A ground-state bootstrap for a spin-½ chain with XXZ, ZXX, XX and YY terms

Each site n ∈ ℤ has a spin ½, with Pauli matrices Xₙ, Yₙ, Zₙ, and

H = Σₙ [XₙXₙ₊₁Zₙ₊₂ + ZₙXₙ₊₁Xₙ₊₂ − 0.5 XₙXₙ₊₁ − 1.5 YₙYₙ₊₁].

Without a trial state, bound ⟨ZₙXₙ₊₁Xₙ₊₂⟩ and the energy per site, e, in every translation-invariant ground state.

Bounds are rounded outwards (lower ones down, upper ones up). Widths and percentages come from the printed bounds.

A ground state is stationary and no local operator A can lower its energy, so ⟨[H, A]⟩ = 0 and ⟨A†[H, A]⟩ ≥ 0. Here

[H, Xₙ] = 2i(1.5Yₙ₋₁Zₙ + 1.5ZₙYₙ₊₁ + Xₙ₋₂Xₙ₋₁Yₙ + YₙXₙ₊₁Xₙ₊₂),
[H, Yₙ] = 2i(−0.5Xₙ₋₁Zₙ − 0.5ZₙXₙ₊₁ − Xₙ₋₂Xₙ₋₁Xₙ + Zₙ₋₂Xₙ₋₁Zₙ + Xₙ₋₁ZₙZₙ₊₁ + Zₙ₋₁ZₙXₙ₊₁ − XₙXₙ₊₁Xₙ₊₂ + ZₙXₙ₊₁Zₙ₊₂),
[H, Zₙ] = 2i(0.5Xₙ₋₁Yₙ − 1.5Yₙ₋₁Xₙ − 1.5XₙYₙ₊₁ + 0.5YₙXₙ₊₁ − Zₙ₋₂Xₙ₋₁Yₙ − Xₙ₋₁YₙZₙ₊₁ − Zₙ₋₁YₙXₙ₊₁ − YₙXₙ₊₁Zₙ₊₂).

A semidefinite program over locally translation-invariant density matrices on four spins gives only ⟨ZₙXₙ₊₁Xₙ₊₂⟩ ≤ 0.708. Each line adds one equation, or the real part of one inequality, rescaled and with its strings translated to the origin. It was picked for its gain and brevity, from up to 12 violated ones tried at that step. Its value at the previous optimum and the program's new bound follow. Any last steps that gained almost nothing are left out.
- A = X₁ − iZ₁Y₂: ⟨X₁X₂ + 6Y₁Y₂ − 3Y₁Y₃ − 2X₁X₂Z₃ + 2X₁Z₂X₃ − 4Z₁X₂X₃⟩ ≥ 3 (was −2.83), and now ⟨ZₙXₙ₊₁Xₙ₊₂⟩ ≤ 0.236.
- A = X₁Y₂: ⟨2Z₁ + 2Z₁Z₂ − 2X₁X₃ + 2Z₁Z₃ − X₁Z₂X₃ + 3Y₁Z₂Y₃ − 2X₁X₂X₃X₄ + 2X₁X₂Y₃Y₄ + 2X₁Z₂X₃Z₄⟩ = 0 (was −2.19), and now ⟨ZₙXₙ₊₁Xₙ₊₂⟩ ≤ 0.190.
- A = Y₁X₂: ⟨2Z₁ + 2Z₁Z₂ − 2X₁X₃ + 2Z₁Z₃ − X₁Z₂X₃ + 3Y₁Z₂Y₃ − 2X₁X₂X₃X₄ + 2Y₁Y₂X₃X₄ + 2Z₁X₂Z₃X₄⟩ = 0 (was −0.64), and now ⟨ZₙXₙ₊₁Xₙ₊₂⟩ ≤ 0.187.

Starting afresh from e ≤ 2.314:
- A = X₂ − iY₁Z₂: ⟨X₁X₂ + 6Y₁Y₂ − 3Y₁Y₃ − 4X₁X₂Z₃ + 2X₁Z₂X₃ − 2Z₁X₂X₃⟩ ≥ 3 (was −10.72), and now e ≤ 0.186.
- A = X₁X₂ − Z₁Z₂: ⟨X₁X₂ + 6Y₁Y₂ + 6Y₁Y₃ − 4X₁X₂Z₃ − 4X₁Z₂X₃ − 4Z₁X₂X₃⟩ ≥ 0 (was −7.54), and now e ≤ −0.289.
- A = X₁ − iZ₁Y₂: ⟨X₁X₂ + 6Y₁Y₂ − 3Y₁Y₃ − 2X₁X₂Z₃ + 2X₁Z₂X₃ − 4Z₁X₂X₃⟩ ≥ 3 (was 1.02), and now e ≤ −0.351.
The short conditions tried left ⟨ZₙXₙ₊₁Xₙ₊₂⟩ ≥ −0.708 almost or wholly unchanged.

The state may be averaged over complex conjugation and over the Pauli strings that commute with H, which settles many equations. With the remaining ones that fit the window (for single strings A within it), and the inequalities of all A on k adjacent spins, the bounds are as follows. Widths are those of e, relative to the estimate |e| ≈ 2.08553 from the trial state below.

spins | k | equations | ⟨ZₙXₙ₊₁Xₙ₊₂⟩ | e | width / |e| | time
3 | 1 | 0 | −1 to 1 | −3.520 to 0.001 | 169% | 0.06 s
4 | 2 | 2 | −0.703 to 0.100 | −2.314 to −0.497 | 87% | 0.1 s
5 | 3 | 10 | −0.570 to −0.155 | −2.312 to −1.279 | 50% | 0.8 s
6 | 3 | 46 | −0.526 to −0.171 | −2.302 to −1.315 | 47% | 8 s

A matrix-product state of bond dimension 32 has ⟨ZₙXₙ₊₁Xₙ₊₂⟩ = −0.4334 and proves e ≤ −2.08553. On six spins:

conditions | ⟨ZₙXₙ₊₁Xₙ₊₂⟩
equations only | −0.572 to 0.572
equations, k = 1 | −0.572 to 0.572
equations, k = 2 | −0.548 to 0.041
equations, k = 3 | −0.526 to −0.171
e ≤ −2.08553 only | −0.578 to −0.310
equations, k = 3, e ≤ −2.08553 | −0.526 to −0.374

The interval from commutators, of width 0.355, is 1.3 times wider than the one from the trial energy, of width 0.268. On six spins positivity alone gives e ≥ −2.302, and commutators add nothing to these digits. Without a trial state, the best bounds are −0.526 ≤ ⟨ZₙXₙ₊₁Xₙ₊₂⟩ ≤ −0.171 and −2.302 ≤ e ≤ −1.315. They come from the first table's row for six spins. The programs' certificates are not printed.